Levels of a spiked oscillator in two dimensions, bounded by its classical partition function

In the continuum in two dimensions, H = −∇² + V(r) (ħ = 1, mass ½), with V(r) = r² + 100/r⁶. Bound the lowest level E for |m| = 0, 1, 2, 3, 6, 8 and 10, from integrals of the Boltzmann factor e^(−tV). Errors, in brackets, are relative to the kinetic energy.

Bounds are rounded outwards (lower ones down, upper ones up). Errors come from the printed numbers, unless stated otherwise.

Dividing out r^|m| makes each of these levels a ground state in D = 2 + 2|m| dimensions. There the classical partition function is Z = cJ/t^(D/2), with J = ∫r^(D−1) e^(−tV) dr and c = 2^(1−D)/Γ(D/2). Golden–Thompson gives e^(−tE) ≤ Z for every t (Symanzik's bound). One can instead bound the kinetic energy by the density's entropy (log-Sobolev), and then use Gibbs' variational principle. That raises the bound to E ≥ (D ln(e/2) − ln Z)/t, which is exact for an oscillator. For comparison, Hardy's inequality gives E ≥ min[V + 0.25(D − 2)²/r²]. From above, ψ = e^(−tV/2) has the energy ⟨V⟩ + 0.25t²⟨V′²⟩, where V′ = 2r − 600/r⁷. Integrals are enclosed in interval arithmetic, and errors are measured from the middle of a validated node count's interval.

For m = 0, D = 2, c = 1/2 and 8.361 < E < 8.362, with a kinetic energy near 1.40.
- Symanzik, at t = 2.1: J ≈ 7.981×10⁻⁶ and ln Z ≈ −13.174, so E ≥ 6.27 (149%).
- Log-Sobolev, at t = 1.4: J ≈ 0.0004844, so tE is at least about 0.614 + 8.662, and E ≥ 6.62 (124%). Numerically, Gibbs' step causes 30% of the unrounded error.
- The trial state, at t = 0.43: ⟨V⟩ ≈ 7.039 and ⟨V′²⟩ ≈ 37.209, so E ≤ 8.76 (28%).

The log-Sobolev bound in the other sectors:
|m| | c | t | J | ln Z | lower
1 | 1/8 | 1.6 | 0.0006787 | −10.315 | 7.21 (85%)
2 | 1/64 | 1.4 | 0.01095 | −9.683 | 8.23 (44%)
3 | 1/768 | 1.3 | 0.1062 | −9.936 | 9.53 (20%)
6 | 1/5898240 | 1.1 | 101.3 | −11.639 | 14.48 (1.8%)
8 | 1/5284823040 | 1.03 | 11972 | −13.2638 | 18.239 (0.31%)
10 | 1/7610145177600 | 1.02 | 1276630 | −15.81860 | 22.1268 (0.058%)

The other two lower bounds, the trial state's upper bound, and the true level with its uncertified kinetic energy:
|m| | Hardy | Symanzik | trial state | E between | ⟨T⟩
1 | 5.78 (175%) | 6.59 (124%) | 8.98 (26%) | 8.567 and 8.568 | 1.59
2 | 6.48 (126%) | 7.19 (93%) | 9.62 (21%) | 9.171 and 9.172 | 2.14
3 | 7.57 (86%) | 7.98 (72%) | 10.57 (15%) | 10.135 and 10.136 | 2.98
6 | 12.40 (35%) | 11.17 (54%) | 14.80 (3.2%) | 14.594 and 14.595 | 6.36
8 | 16.18 (24%) | 13.73 (52%) | 18.342 (0.88%) | 18.2660 and 18.2661 | 8.65
10 | 20.0 (20%) | 16.4 (53%) | 22.157 (0.22%) | 22.13310 and 22.13311 | 10.8

Hardy beats Symanzik for |m| = 6, 8 and 10, but never beats log-Sobolev here.